A four-state model of the spin population of C in CCl, bounded by hand

CCl has a bond of 1.66 Å, with z pointing from C to Cl. Take the Coulomb Hamiltonian Ĥ of 11 electrons (12 more are frozen) in 8 orbitals: 5σ² 6σ² 2π⁴ 7σ² 3π¹ of Hartree–Fock (ROHF) in cc-pVTZ, and the 2 virtual combinations closest to the STO-3G space. A is the spin population of C, n↑ − n↓ on that atom for the largest S_z. Atomic orbitals are the valence STO-3G functions, projected on the active orbitals and Löwdin-orthogonalized.

Keep only the ROHF determinant Φ and the normalized parts 2π 7σ → 3π 8σ of ĤΦ, 2π → 3π of AΦ and 7σ² → 3π² of ĤΦ. In that order, rounding defines a finite model. With rows separated by semicolons, the energy above Φ's, in 0.01 Eh, is
H = [0, 10, −1, 5; 10, 102, −7, 0; −1, −7, 36, 0; 5, 0, 0, 51],
and A = 0.9344 + 0.01B, with
B = [0, 0, 34, 0; 0, −23, 0, 0; 34, 0, −73, 0; 0, 0, 0, 0].
Enclose ⟨B⟩ in the lowest eigenvector ψ of H, whose eigenvalue is E₀. Bounds are rounded outwards.

The bounds on s² and 2sΔ, and the second proof's energy U, are rounded up before they are used. Widths and the percentage come from the printed numbers.

Without its first row and column, H has Gershgorin discs that start at 102 − 7 = 95, 36 − 7 = 29 and 51. By interlacing, its second eigenvalue is at least β = 29. The discs of B give −107 ≤ B ≤ 34. A trial vector with mean energy U and variance σ² is within an angle of ψ whose sine s obeys s² ≤ σ²/(σ² + (β − U)²). If B has mean b and variance Δ² in it, splitting ψ along and across it gives b − 2sΔ − s²(b + 107) ≤ ⟨B⟩ ≤ b + 2sΔ + s²(34 − b).

Φ itself has U = b = 0, σ² = 10² + 1² + 5² = 126 and Δ² = 34² = 1156. So s² ≤ 126/(126 + 29²) ≈ 0.131, 2sΔ ≤ 24.7, and ⟨B⟩ lies in [−39, 30].

First-order perturbation theory gives (1, −10/102, 1/36, −5/51), and 20 times that rounds to v = (20, −2, 1, −2). Then v·v = 409, Hv = (−31, −11, 30, −2) and Bv = (34, 46, 607, 0), so U = −564/409 ≈ −1.37897, σ² = 1986/409 − U² ≈ 2.9542, b = 1195/409 ≈ 2.922 and Δ² = 371721/409 − b² ≈ 900.3. So s² ≤ 2.9542/(2.9542 + 30.379²) ≈ 0.00320, 2sΔ ≤ 3.40, and ⟨B⟩ lies in [−0.9, 6.5].

Correcting each entry but the first by its residual over H_ii − U gives (20, −2 + 13.8/103.4, 1 − 31.4/37.4, −2 + 4.8/52.4), and 5 times that rounds to v = (100, −9, 1, −10). Then v·v = 10182, Hv = (−141, 75, −1, −10) and Bv = (34, 207, 3327, 0), so U = −14676/10182 ≈ −1.441367, σ² = 25607/10182 − U² ≈ 0.43739, b = 4864/10182 ≈ 0.478 and Δ² = 11112934/10182 − b² ≈ 1091. So s² ≤ 0.43739/(0.43739 + 30.441²) ≈ 0.000472, 2sΔ ≤ 1.44, and ⟨B⟩ lies in [−1.1, 2.0].

A second proof needs no gap. If H + λB − L is positive, its mean in ψ gives λ⟨B⟩ ≥ L − E₀ ≥ L − U, with U = −1.4413 from the last v. Each L is just under the lowest eigenvalue of H + λB, found numerically, at the best of 12 round λ of each sign. For λ = 0.01 and L = −1.4456 that matrix is [1.4456, 10, −0.66, 5; 10, 103.2156, −7, 0; −0.66, −7, 36.7156, 0; 5, 0, 0, 52.4456]. Eliminating from the last row up, exactly but shown rounded, leaves [0.96892, 10, −0.66; 10, 103.2156, −7; −0.66, −7, 36.7156], then [0.95705, 9.87417; 9.87417, 101.88102], and finally 0.95705 − 9.87417²/101.88102 ≈ 6×10⁻⁵. All pivots are positive, so ⟨B⟩ ≥ (−1.4456 + 1.4413)/0.01 = −0.43.

For λ = −0.01 and L = −1.4529 that matrix is [1.4529, 10, −1.34, 5; 10, 103.6829, −7, 0; −1.34, −7, 38.1829, 0; 5, 0, 0, 52.4529]. Eliminating from the last row up, exactly but shown rounded, leaves [0.97628, 10, −1.34; 10, 103.6829, −7; −1.34, −7, 38.1829], then [0.92926, 9.75434; 9.75434, 102.3996], and finally 0.92926 − 9.75434²/102.3996 ≈ 8×10⁻⁵. All pivots are positive, so ⟨B⟩ ≤ (−1.4529 + 1.4413)/(−0.01) = 1.16.

The second proof's interval is 1.8 times narrower than the overlap of the first's intervals. Together they put ⟨B⟩ in [−0.43, 1.16], and this model's ⟨A⟩ in [0.9301, 0.946]. Diagonalization (uncertified) gives E₀ = −1.4462, a second eigenvalue of 35.3 against β = 29, and ⟨B⟩ = 0.370, of whose size the width is 430%. With all ²B₁ states of these orbitals, ⟨A⟩ would be 0.956; the bounds cover neither the truncation nor the rounding.